A Delsarte–Yudin test of the axes through a cyclic code of length 63 and dimension 10 over GF(2) as a ground state of 1/(r² + 1)² on ℝP⁶²

N = 512 undirected axes in ℝ⁶³ act as classical particles. Two at an angle θ have the distance r = sin θ. The energy E sums 1/(r² + 1)² over all 130816 pairs, and E₀ is its minimum. The candidate is the axes through the sequences of length 63 over GF(2) that obey the linear recurrence with characteristic polynomial z¹⁰ + z⁶ + z⁵ + 1, with each symbol replaced by ±1 and the whole vector normalized.

Bounds are rounded outwards (lower ones down, upper ones up). Unlike other decimals, differences from a bound (also as percentages) use its printed value.

Words that differ in w places have the inner product 1 − (2/63)w. The code is linear, and listing it gives each word's partners as 63 at w = 23, 7 at w = 27, 189 at w = 28, 252 at w = 31, 252 at w = 32, 189 at w = 35, 7 at w = 36, 63 at w = 40, 1 at w = 63. Opposite points share an axis, so the counts at ± each inner product are added and halved.

With t = cos²θ, a pair has f(t) = 1/(2 − t)². The zonal polynomials of ℝP⁶² are P₁ = (63t − 1)/62, P₂ = (4355t² − 390t + 3)/3968, P₃ = (109411t³ − 23115t² + 1005t − 5)/87296, … Decimals are calculated from unrounded values, and then rounded.
t | partners n | f | P₁ | P₂ | P₃
1/3969 | 252 | 0.250063 | −1/63 | 0.00073135 | −5.4393×10⁻⁵
1/81 | 189 | 6561/25921 | −1/279 | −59/203391 | 4.6854×10⁻⁵
1/49 | 7 | 2401/9409 | 1/217 | −59/74431 | 101/1294139
289/3969 | 63 | 0.2692482 | 113/1953 | −0.00058158 | −0.00013903
So E/N = ½ Σ n f = 64.80178. The candidate's structure factors S_k = 1 + Σ n P_k are S₁ = 0, S₂ = 1.0873, S₃ = 0.98694, so it's a 1-design. Any configuration's S_k are sums of squares, and for h = Σ c_k P_k,
2E/N = 512c₀ − h(1) + Σ n (f − h) + Σ_(k≥1) c_k S_k.
A bound needs h ≤ f and c₁, c₂, … ≥ 0.

Interpolating f at its own 1/3969, 1/3969, 1/81, 1/81, 1/49, 1/49, 289/3969, 289/3969 gives Newton coefficients 0.250063, 0.2500945, 0.1891187, 0.1269906, 0.08030153, 0.04872376, 0.02963114, 0.0176319, and h = 0.2541129 + 0.2638622 P₁ + 0.1981795 P₂ + 0.1278648 P₃ + 0.07478224 P₄ + 0.04006689 P₅ + 0.0182895 P₆ + 0.005163039 P₇. It proves E₀/N ≥ 64.5617, and misses the candidate by (c₂S₂ + c₃S₃ + c₄S₄ + c₅S₅ + c₆S₆ + c₇S₇)/2 ≈ 0.240.

With S₁ = 0 the 511 partners have the mean t = 449/32193, so Jensen's inequality suggests a tangent nearby. At t = 1/72, f = 5184/20449 and f′ = 0.2552815, so the tangent is h = 0.2540152 + 0.2512294 P₁. The slack f − h = (5184/2924207)(t − 1/72)²(431 − 144t)/(2 − t)² is nonnegative on [0, 1). Hence E₀/N ≥ (512c₀ − h(1))/2 ≈ (512 × 0.2540152 − 0.505245)/2, and
64.7752 ≤ E₀/N ≤ 64.8018.

These bounds differ by 0.0266, which is 21% of the 0.124 saved over random positions. Of the slack, 16.9% comes from t = 1/3969, 0.2% from t = 1/81, 0.1% from t = 1/49 and 82.8% from t = 289/3969.